Ground-state energy of a 3:1 mixture of vortices with Z = 1 and 3 in 2 dimensions

Classical vortices of the species P and Q, with charges Z = 1 and 3, fill a plane in the proportions 3:1. The pair energy is −Z_i Z_j ln r. A rigid background of charge density −1 neutralizes them, so a formula unit takes the area 6. Bound E₀, the infimum of the energy per formula unit P₃Q over all periodic arrangements, with any cell.

Bounds are rounded outwards (lower ones down, upper ones up). Gaps and other differences come from the printed bounds.

Spread each charge over a disc of radius a. That can only lower the repulsions, and the smeared system's field energy is nonnegative. Undoing the self-energy and the change in the background's attraction leaves (Z²/2)(ln a − 1/4) − πZa²/4 per particle (Onsager, Lieb and Narnhofer). With one radius for all, the best area is ΣZ²/ΣZ = 12/6, so a = 0.7979 and E₀ ≥ −5.855 (bounds use the unrounded a). It's better to let each cover just the background that it neutralizes, which gives Z²(½ ln a − 3/8):
species | a | bound per particle | number
P | 0.56419 | −0.661183 | 3
Q | 0.97721 | −3.478765 | 1
The sum is E₀ ≥ −5.46232.

Neutral crystals can coexist as thick slabs, and their energies add. The table gives Ewald energies per particle. It has the pure crystals and the best compounds tried (overall or for this composition), whose free parameters are tuned within a range.
formula | structure type | if unmixed | change | value, at most
P | triangular | – | – | −0.6605587
Q | triangular | – | – | −3.4731507
PQ | checkerboard | −2.0668547 | 0.0035 | −2.0633247
PQ₂ | double rows (b/a = 3.78) | −2.5356200 | 0.0037 | −2.5319360
P₂Q | double rows (b/a = 2.75) | −1.5980894 | −0.00034 | −1.5984320
P₃Q | centred kagome | −1.3637067 | 0.033 | −1.3310037
P₄Q | squares in squares | −1.2230771 | 0.0028 | −1.2203009
The lowest combination with the right composition is P + P₂Q, with E ≤ −5.45585. Here P₂Q is c2mm with a = 1.907 and b/a = 2.75, P at (0, 0.289), Q at (0, 0). This state is 0.00647 above the better smearing bound. Overlaps account (from unrounded values) for 6.3% (P–P), 7.6% (P–Q) and 0.3% (Q–Q), and field energy for the rest.

More generally, replace each pair energy by a smooth h_ij(r) that is no larger. If the matrix of Fourier transforms ĥ_ij(k) is positive semidefinite, the sum of h over all pairs and self-pairs is a sum of squares over k, so keeping k = 0 alone gives E₀ ≥ [Σ n_i n_j ∫(h_ij − v_ij)/6 − Σ n_i h_ii(0)]/2, where n = 3, 1 and v_ij is the true pair energy. A semidefinite program takes h_ij as a Gaussian-smoothed pair energy plus a polynomial in r² times a Gaussian, and interval arithmetic verifies it. Its dual is the relaxed optimum, a set of neighbour shells (uncertified, and counted only above 0.02 neighbours) that no crystal need have. The uniform discs aren't among these functions, which is why a low degree can do worse. The table has the nearest shell of each kind of pair. Gaps are relative to ΣZ² = 12, the coupling of a formula unit.
method | P around P | Q around P | Q around Q | lower bound | gap | seconds (per Gaussian width)
one radius | – | – | – | −5.855 | 3.3% | –
own radii | – | – | – | −5.46232 | 0.054% | –
degree 3 | 7.39 at 1.13 | – | 11 at 2.02 | −5.5019 | 0.38% | 0.6
degree 7 | 3.18 at 1.07 | 2.28 at 1.48 | 1.44 at 1.89 | −5.45980 | 0.033% | 0.9
degree 15 | 3.2 at 1.07 | 2.16 at 1.48 | 1.52 at 1.88 | −5.45762 | 0.015% | 1.6
degree 25 | 3.14 at 1.07 | 2.21 at 1.48 | 1.42 at 1.88 | −5.45757 | 0.014% | 3.5
So −5.45757 ≤ E₀ ≤ −5.45585. For comparison, P has 6 P around P at 1.07; P₂Q has 2 P around P at 1.04, 2 Q around P at 1.46 and 2 Q around Q at 1.91.

Do the species mix? For one species with Z = 1 at density 1, the same method proves an energy ε of at least −0.6605588 per particle. By scaling, a fully separated state, whatever its crystals, has E ≥ Σ n Z²(ε + ¼ ln Z) ≥ −5.45483, and the pure crystals above give E ≤ −5.45482. The combination above is lower, so mixing saves between 0.00102 and 0.00275 per formula unit.